Temple and Schur bounds for Cr₅Mn as a square bipyramid

Sites 1, 2, 3, 4, 6 are Cr³⁺ (s = 3/2); site 5 is Mn²⁺ (s = 5/2). H = Σ J Sᵢ·Sⱼ over 12 bonds (model values, cm⁻¹):
J = 8 on 1–6, 2–6, 3–6, 4–6
J = 4 on 1–2, 1–4, 1–5, 2–5, 3–4, 3–5, 4–5
J = 3 on 2–3
Bound E(S), the lowest energy of total spin S, and find the ground state's spin.

Bounds are rounded outwards (lower ones down, upper ones up), and the terms of Schur's sum are rounded up. Errors and differences come from the printed numbers.

With S(…) summing spins, H is H₀ = 4 S(1,3)·S(2,4) + 8 S(1,2,3,4)·S₆ + 4 S(1,2,3,4,6)·S₅ plus V = −S₂·S₃ − 4 S₅·S₆. If S(1,3), S(2,4), S(1,2,3,4) and S(1,2,3,4,6) have spins a, b, c and d, H₀ has Kambe's levels ε = −2 a(a+1) − 2 b(b+1) − 2 c(c+1) + 2 d(d+1) + 2 S(S+1) − 32.5. Piece by piece,
  −S₂·S₃ ≥ −(3/2)×(3/2) = −2.25
  −4 S₅·S₆ ≥ −4×(5/2)×(3/2) = −15
So V ≥ −2.25 − 15 = −17.25.

By Weyl, a sector's nth level is at least its nth ε − 17.25; ρ is this bound for n = 2. Its first Kambe state has ⟨H⟩ = η ≥ E, where each bond of V adds J × projection factors × the dot product of the groups it joins. V's squared elements w to other states follow from 6j symbols, and only nonzero ones are listed. Temple gives E ≥ η − Σw/(ρ − η) if η < ρ. The Schur complement gives E ≥ L if L < ρ and Σ w/(ε − 17.25 − L) ≤ η − L.

S = 1, 100 multiplets: (a, b, c, d) = (3, 3, 5, 7/2) at ε = −105, (3, 3, 4, 5/2) at −99, (3, 3, 3, 3/2) at −93, (2, 3, 5, 7/2) at −93, …
  η = −105 − 1×(1/2)×(1/2)×3 − 4×(−1/3)×(−45/4) = −120.75, and ρ = −116.25.
  To (2, 3, 5, 7/2) at −93: w = 9/8 = 1.125
  To (3, 2, 5, 7/2) at −93: w = 9/8 = 1.125
  Temple: E ≥ −120.75 − 2.25/4.5 ≥ −121.250.
  Schur: L = −120.961 works, as 1.125/10.711 + 1.125/10.711 ≤ 0.10504 + 0.10504 = 0.21008 ≤ 0.211.

S = 2, 140 multiplets: (a, b, c, d) = (3, 3, 6, 9/2) at ε = −103, (3, 3, 5, 7/2) at −97, (3, 3, 4, 5/2) at −91, (3, 3, 3, 3/2) at −85, …
  η = −103 − 1×(1/2)×(1/2)×9 − 4×(−3/11)×(−55/4) = −120.25, and ρ = −114.25.
  Every w vanishes, so E = η.

S = 0, 36 multiplets: (a, b, c, d) = (3, 3, 4, 5/2) at ε = −103, (2, 3, 4, 5/2) at −91, (3, 2, 4, 5/2) at −91, (3, 3, 3, 5/2) at −87, …
  η = −103 − 1×(1/2)×(1/2)×(−2) − 4×(−3/7)×(−35/4) = −117.5, and ρ = −108.25.
  To (2, 3, 4, 5/2) at −91: w = 11/8 = 1.375
  To (3, 2, 4, 5/2) at −91: w = 11/8 = 1.375
  To (2, 2, 4, 5/2) at −79: w = 11/80 = 0.1375
  Temple: E ≥ −117.5 − 2.8875/9.25 ≥ −117.813.
  Schur: L = −117.795 works, as 1.375/9.545 + 1.375/9.545 + 0.1375/21.545 ≤ 0.1441 + 0.1441 + 0.0064 = 0.2946 ≤ 0.295.

Diagonalization certifies −120.934659 ≤ E(1) ≤ −120.934658. Errors from that upper end, relative to η − E ≈ −120.75 + 120.934658 = 0.184658, with Schur and Ritz keeping the lowest Kambe states exactly:
  Weyl: ≥ −122.25 (712%)
  Temple: ≥ −121.250 (171%)
  1 to 2 states: ≥ −120.961 (14%), ≤ −120.75 (100%)
  5 states: ≥ −120.934659 (<0.01%), ≤ −120.934658 (<0.01%)
Second-order perturbation theory, −120.75 − 1.125/12 − 1.125/12 ≈ −120.9375, is too low by 1.5% of η − E.

For other spins Weyl gives E(3) ≥ −108.25 from (3, 3, 6, 9/2), E(4) ≥ −92.25 from (3, 3, 6, 9/2), E(5) ≥ −72.25 from (3, 3, 6, 9/2), and no less for the rest. So S = 1 is lowest, by between −120.25 + 120.934658 = 0.684658 and −120.25 + 120.934659 = 0.684659 cm⁻¹.